Weighted cluster bounds for the Hubbard model of poly(2,5-pentalenylene sulfide)

An infinite chain of C8H4S units is modelled by one π orbital on each of the sites A, B, C, D, E, F, G, L (carbon); M (sulfur). Each cell's bonds, with the far end's cell offset in brackets, are of four types:
  α: A–B, A–C, F–L, G–L, with t = 2.4
  β: B–D, C–E, D–F, E–G, with t = 2.4
  γ: D–E, with t = 2.2
  δ: L–M, M–A(1), with t = 1.7
Coordination numbers are 3 for A, D, E and L, and 2 for B, C, F, G and M.

  H = −Σ_bonds t T_ij + Σ_sites (U/2) q_i²,

with T_ij = Σ_σ (c†_iσ c_jσ + h.c.) and q_i = n_i − Z_i. Here U = 4; Z = 1 on A, B, C, D, E, F, G and L; Z = 2 on M. Energies are in eV. There are n = 10/9 electrons per site, or 10 per cell, and e is the ground-state energy per site. How well do clusters of 2 to 7 sites, and stars, bound e from below?

Bounds are rounded outwards (lower ones down, upper ones up), and levels are rounded down unless marked “about”. Unless stated otherwise, gaps and percentages come from the printed numbers.

Single bonds. Sharing each site's terms equally among its bonds writes H − μ Σ q_i, with μ = 3, as a sum of two-site operators h.
  α, 4 per cell (1 = A, 2 = B): h = −2.4 T_12 + (2/3) q_1² + q_2² − q_1 − 1.5 q_2. With N = 0 to 4 electrons the lowest levels are 25/6, −0.3526, −4.0567, −2.8182 and −5/6.
  β, 4 per cell (1 = B, 2 = D): h = −2.4 T_12 + q_1² + (2/3) q_2² − 1.5 q_1 − q_2. The levels are 25/6, −0.3526, −4.0567, −2.8182 and −5/6.
  γ, 1 per cell (1 = D, 2 = E): h = −2.2 T_12 + (2/3)(q_1² + q_2²) − (q_1 + q_2). The levels are 10/3, −8/15, 2/3 − (2/15)√1114 ≥ −3.7836, −38/15 and −2/3.
  δ, 2 per cell (1 = L, 2 = M): h = −1.7 T_12 + (2/3) q_1² + q_2² − q_1 − 1.5 q_2. The levels are 26/3, 67/12 − (17/60)√61 ≥ 3.3704, −0.7126, −0.9326 and −1/3.
A cell has ⟨Σ q_i⟩ = 0, so e ≥ [4 × (−4.0567) + 4 × (−4.0567) − 3.7836 + 2 × (−0.9326)]/9 = −4.2336.

Stars. Give each site its own terms and half of each of its bonds. Its neighbours then enter through a single orbital 2, with hopping ½√(Σt²).
  A and L: Σt² = 2 × 2.4² + 1.7², so h = −√3.6025 T_12 + 2 q_1², with lowest level 1 − 0.1√1541 ≥ −2.9256 at N = 2.
  B, C, F and G: Σt² = 2 × 2.4², so h = −√2.88 T_12 + 2 q_1², with lowest level 1 − 0.2√313 ≥ −2.5384 at N = 2.
  D and E: Σt² = 2 × 2.4² + 2.2², so h = −√4.09 T_12 + 2 q_1², with lowest level 1 − 0.2√434 ≥ −3.1666 at N = 2.
  M: Σt² = 2 × 1.7², so h = −√1.445 T_12 + 2 q_1², with lowest level −1.0560 at N = 2.
So e ≥ [2 × (−2.9256) + 4 × (−2.5384) + 2 × (−3.1666) − 1.0560]/9 ≥ −2.5994.

Upper bounds come from trial states. Uncorrelated sites, filled at random so as to minimize just the on-site terms, have energy 0. A Hartree–Fock state (local spins up to 0.17, a net spin of 0.05 per site) gives e ≤ −1.9909. Matrix-product states of bond dimension 16, 40 and 100 give e ≤ −2.0208, −2.0675 and −2.0771. A gap is the distance from a lower bound to −2.0771, relative to the energy 2.0771 gained over the uncorrelated sites.

Anderson's clusters. Averaging a ground state over the lattice's symmetries keeps its energy and gives equivalent terms equal means. The equivalent sites are A ~ L, B ~ C ~ F ~ G and D ~ E. So if a cluster operator h has the same total coefficient, for each type of term, as one cell of H − μ Σ q_i, then 9e = ⟨h⟩, which is at least the lowest level λ of h over all sectors of particle number and Sᶻ. Each bound has its own best μ, and a cluster's means refer to a mixture of the lowest states of h with the right density. Several clusters (I, II, …) may share h, and then their λ add. In equal sharing, each of them counts once for every symmetric copy that it has per cell. The table gives the lower bound on e when each total is shared equally, and when the shares are optimized. Sites are named by position, so B1 is site B of cell 1.
row | sites | shape | bonds | largest sector | equal weights | optimized | gap | seconds
(a) | A0 B0 D0; B0 D0 E0; F0 L0 M0 | path; path; path | 1α 1β; 1β 1γ; 1α 1δ | 9 | −3.2021 | −2.9443 | 42% | 0.3
(b) | A0 B0 D0; L0 M0 A1; B0 D0 E0 | path; path; path | 1α 1β; 2δ; 1β 1γ | 9 | −3.1587 | −2.9239 | 41% | 0.3
(c) | A0 B0 D0 E0; F0 G0 L0 M0; A0 B0 D0 F0 | path; star; path | 1α 1β 1γ; 2α 1δ; 1α 2β | 36 | −2.9604 | −2.7324 | 32% | 0.9
(d) | D0 F0 L0 M0; B0 D0 E0 F0; F0 G0 L0 M0 | path; star; star | 1α 1β 1δ; 2β 1γ; 2α 1δ | 36 | −2.6903 | −2.5195 | 21% | 0.6
(e) | D0 E0 F0 L0 M0; A0 B0 C0 D0 F0; F0 G0 L0 M0 A1 | path; path; tree | 1α 1β 1γ 1δ; 2α 2β; 2α 2δ | 100 | −2.7882 | −2.6385 | 27% | 2
(f) | D0 E0 F0 L0 M0; F0 G0 L0 M0 A1; A0 B0 D0 E0 F0 | path; tree; tree | 1α 1β 1γ 1δ; 2α 2δ; 1α 2β 1γ | 100 | −2.7957 | −2.4659 | 19% | 3
(g) | D0 E0 F0 G0 L0 M0; B0 D0 F0 L0 M0 A1 | 5-ring, one dangling site; path | 2α 2β 1γ 1δ; 1α 2β 2δ | 400 | −2.7846 | −2.3731 | 14% | 2
(h) | B0 D0 E0 F0 G0 L0 M0; D0 E0 F0 G0 L0 M0 A1 | 5-ring, two dangling sites; 5-ring, two dangling sites | 2α 3β 1γ 1δ; 2α 2β 1γ 2δ | 1225 | −2.4552 | −2.2669 | 9.1% | 8
With equal weights (e), (f) and (g) each lose to some smaller cluster. Optimized, (g) with 6 sites beats every equal-weight row.

Number the sites as listed, from 1. Row (a) has bonds α 12, β 23 in I, β 12, γ 23 in II and α 12, δ 23 in III. Its optimized weights, at μ = 0.4, round to
  h on I = −7.91 T_12 − 7.48 T_23 + 0.94 q_1² + 7.89 q_2² + 0.26 q_3² − 0.12 q_1 − 2.41 q_2 − 0.37 q_3.
  h on II = −2.12 T_12 − 2.2 T_23 − 0.25 q_1² + 3.41 q_2² + 0.33 q_3² − 0.01 q_1 − 0.44 q_2 + 0.01 q_3.
  h on III = −1.69 T_12 − 3.4 T_23 + 3.06 q_2² + 0.36 q_1² + 2 q_3² − 0.68 q_2 + 0.82 q_1 − 0.4 q_3.
With 0, 1, 2, … electrons the lowest levels are about 11.99, −5.46, −17.28, −17.837, −17.832, −7.93, 6.19 on I; 3.93, −1.62, −4.620, −4.622, −4.625, −1.85, 3.05 on II; 12.08, 3.26, −3.55, −4.040, −4.039, −1.22, 3.56 on III. The proved minima give e ≥ [−17.8373 − 4.6252 − 4.0397]/9 ≥ −2.9447. A separate certificate, not shown, has less rounded coefficients, and its own minima over all particle numbers give −2.9443.

Row (b) has bonds α 12, β 23 in I, δ 12 23 in II and β 12, γ 23 in III. Its optimized weights, at μ = 0.52, round to
  h on I = −9.6 T_12 − 7.75 T_23 + 2.64 q_1² + 8.24 q_2² + 0.17 q_3² − 0.88 q_1 − 2.16 q_2 − 0.2 q_3.
  h on II = −3.4(T_12 + T_23)/2 + 1.36(q_1² + q_3²)/2 + 2 q_2² − 0.16(q_1 + q_3)/2 − 0.52 q_2.
  h on III = −1.85 T_12 − 2.2 T_23 − 0.24 q_1² + 3.26 q_2² + 0.57 q_3² + 0.08 q_1 − 0.69 q_2 − 0.15 q_3.
The levels are about 14.29, −5.08, −18.98, −19.918, −19.915, −8.37, 7.81 on I; 10.56, 3.17, −1.53, −2.152, −2.149, −0.71, 1.20 on II; 4.35, −1.19, −4.245, −4.247, −4.247, −1.66, 2.83 on III. The proved minima give e ≥ [−19.9176 − 2.1517 − 4.2475]/9 ≥ −2.9241. A separate certificate with less rounded coefficients gives −2.9239.

Row (d) has bonds α 23, β 12, δ 34 in I, β 12 24, γ 23 in II and α 13 23, δ 34 in III. In its certificate, at μ = 0.02, h is the sum over rows of the coefficient times the average of the operators.
operators | equal share | mean at equal shares (uncertified) | optimized coefficient, rounded
T_ij on α bonds, total −9.6:
  I: T_23 | 1/2 | 1.25 | −1.69
  III: T_13, T_23 | 1/2 | 1.32 | −7.91
T_ij on β bonds, total −9.6:
  I: T_12 | 1/2 | 1.48 | −1.5
  II: T_12, T_24 | 1/2 | 1.16 | −8.1
T_ij on δ bonds, total −3.4:
  I: T_34 | 2/3 | 0.93 | −0.97
  III: T_34 | 1/3 | 0.55 | −2.43
q_i² on A and L, total 4:
  I: q_3² | 2/3 | 0.36 | 0.15
  III: q_3² | 1/3 | 0.42 | 3.85
q_i² on B, C, F and G, total 8:
  I: q_2² | 1/3 | 0.43 | 3.62
  II: q_1², q_4² | 1/3 | 0.23 | 1.77
  III: q_1², q_2² | 1/3 | 0.28 | 2.61
q_i² on D and E, total 4:
  I: q_1² | 1/2 | 0.36 | −0.09
  II: q_2² | 1/4 | 0.45 | 4.17
  II: q_3² | 1/4 | 0.22 | −0.08
q_i² on M, total 2:
  I: q_4² | 2/3 | 0.33 | 0.36
  III: q_4² | 1/3 | 0.08 | 1.64
q_i on A and L, total −0.04:
  I: q_3 | 2/3 | 0.05 | −0.36
  III: q_3 | 1/3 | 0.01 | 0.32
q_i on B, C, F and G, total −0.08:
  I: q_2 | 1/3 | 0.04 | −0.43
  II: q_1, q_4 | 1/3 | 0.01 | −0.78
  III: q_1, q_2 | 1/3 | 0.04 | 1.13
q_i on D and E, total −0.04:
  I: q_1 | 1/2 | 0.06 | −0.08
  II: q_2 | 1/4 | −0.01 | −0.01
  II: q_3 | 1/4 | −0.005 | 0.05
q_i on M, total −0.02:
  I: q_4 | 2/3 | −0.31 | −1.59
  III: q_4 | 1/3 | −0.08 | 1.57
The terms that leave no choice add −2.2 T_23 on II.
The levels are about 9.17, 4.01, 0.66, −1.69, −3.387, −3.385, −3.382, −1.53, 2.81 on I; 6.60, −2.37, −8.95, −9.834, −9.834, −9.838, −9.70, −3.59, 5.12 on II; 8.43, −0.19, −6.79, −9.21, −9.456, −9.456, −8.13, −1.21, 7.91 on III. The proved minima give e ≥ [−3.3873 − 9.8383 − 9.4562]/9 = −2.5202. A separate certificate with less rounded coefficients gives −2.5195. Equal weights let ⟨T_34⟩ in I exceed ⟨T_34⟩ in III by 0.38, and the optimum brings both to about 0.69.

Reweighting (d) gains 0.1708, or 28% of its gap at equal weights. By the unrounded bounds of separate runs, reweighting only q_i² gives 56% of that gain, only T_ij gives 33% and only q_i gives 12%. Reweighting all but q_i² gives 37%, all but T_ij gives 68% and all but q_i gives 94%.

The gap 0.4424 of (d) splits among the terms of H by the difference of their uncertified means:
term | coefficient per site | mean in the bound | in the best trial state | part of the gap
T_ij on α bonds | −16/15 | 1.2915 | 1.0917 | 0.213
T_ij on β bonds | −16/15 | 1.2860 | 1.1350 | 0.161
T_ij on γ bonds | −11/45 | 0.7328 | 0.6767 | 0.014
T_ij on δ bonds | −17/45 | 0.6942 | 0.7591 | −0.025
q_i² on A and L | 4/9 | 0.4083 | 0.3929 | −0.007
q_i² on B, C, F and G | 8/9 | 0.3114 | 0.3585 | 0.042
q_i² on D and E | 4/9 | 0.4085 | 0.3981 | −0.005
q_i² on M | 2/9 | 0.1415 | 0.3600 | 0.049

Result: −2.2669 ≤ e ≤ −2.0771 eV, a gap of 9.1%. The lower bound comes from row (h), by a separate certificate that is not shown. The best mean-field energy found, −1.9909, is too high by 0.0862 to 0.2760.